Exact dimer ground states of a spin-½ chain with one dimer per cell

Each cell n ∈ ℤ has spins aₙ and bₙ of length ½ (ħ = 1), in that order. With Tₙ = aₙ + bₙ,

H = D + λV, D = Σₙ 0.5 Tₙ², V = Σₙ [bₙ·Tₙ₊₂ + 2 bₙ·Tₙ₊₁].

Singlets on these dimers have energy 0. Bracket the range −λ₋ ≤ λ ≤ λ₊ in which no state is lower.

Bounds are rounded outwards (lower ones down, upper ones up). Percentages come from the printed bounds.

If C is a spin, or a sum of spins, outside a dimer of total spin T, and has length at most ℓ, then −r T²/2 ≤ C·T ≤ ℓ T²/2, with r = 1 for ℓ = ½ and ℓ + 1 otherwise, the triplet being the worst case. H ≥ 0 as long as each dimer's term in D pays for its terms in λV.

For λ > 0, the terms of V, grouped by dimer, obey (bₙ₋₂ + bₙ₋₁)·Tₙ + bₙ₋₁·Tₙ ≥ −(2 + 1) Tₙ²/2, so λ₊ ≥ 1/3. H is also the sum of the translates of

0.04 T₂² + 0.16 T₃² + 0.18 T₄² + 0.12 T₅² + λ[0.3 b₁·T₃ + 0.36 b₂·T₄ + 0.34 b₃·T₅ + 0.18 b₁·T₂ + 0.56 b₂·T₃ + 0.76 b₃·T₄ + 0.5 b₄·T₅],

which on b₁…b₅ first turns negative at |λ| = 0.43598 for total spin ½, 0.4870 for 3/2, 0.7202 for 5/2 and 2.3850 for 7/2 (and no sooner for any other), so λ₊ ≥ 0.435.

Any state with ⟨λV⟩ < 0 wins once |λ| > ⟨D⟩/|⟨V⟩|. Trial states that gained little or nothing are left out. As a product state that repeats every cell, couple b₁ with a₂ to a singlet, so that ⟨b₁·a₂⟩ = −3/4. Per cell this has ⟨D⟩ = 3/4 and ⟨V⟩ = −3/2, so λ₊ ≤ 1/2. Matrix-product states of bond dimension χ give λ₊ ≤ 0.6557/1.3895 ≤ 0.4719 (χ = 4), 0.5853/1.2900 ≤ 0.4538 (χ = 8) and 0.5642/1.2475 ≤ 0.4523 (χ = 16). The shares printed above for b₁…b₅ are rounded, so its optimized bound below is higher. Sharing each term among its copies in a cluster, equally or optimally, gives these lower bounds on λ₊:

best cluster tried of each length | equal shares | optimized | short of 0.4523 by | time
b₁…b₃ | 0.359 | 0.3999 | 12% | 0.03 s
a₁…b₃ | 0.333 | 0.401 | 11% | 0.03 s
b₁…b₄ | 0.408 | 0.423 | 6.5% | 0.04 s
a₁…b₄ | 0.3749 | 0.427 | 5.6% | 0.05 s
b₁…b₅ | 0.424 | 0.437 | 3.4% | 0.1 s
a₁…b₅ | 0.392 | 0.438 | 3.2% | 0.2 s
b₁…b₆ | 0.432 | 0.4435 | 1.9% | 0.8 s
a₁…b₆ | 0.403 | 0.4441 | 1.8% | 5 s

So 0.4441 ≤ λ₊ ≤ 0.4523. The lower bound comes from the row a₁…b₆, and the upper from the state with χ = 16, by separate certificates that are not printed.

For λ < 0, the terms of −V, grouped by dimer, obey −(bₙ₋₂ + bₙ₋₁)·Tₙ − bₙ₋₁·Tₙ ≥ −(1 + 1/2) Tₙ²/2, so λ₋ ≥ 2/3.

As a product state that repeats every cell, point a₁, b₁ up. Per cell this has ⟨D⟩ = 1 and ⟨V⟩ = 3/2, so λ₋ ≤ 2/3. So λ₋ = 2/3 exactly.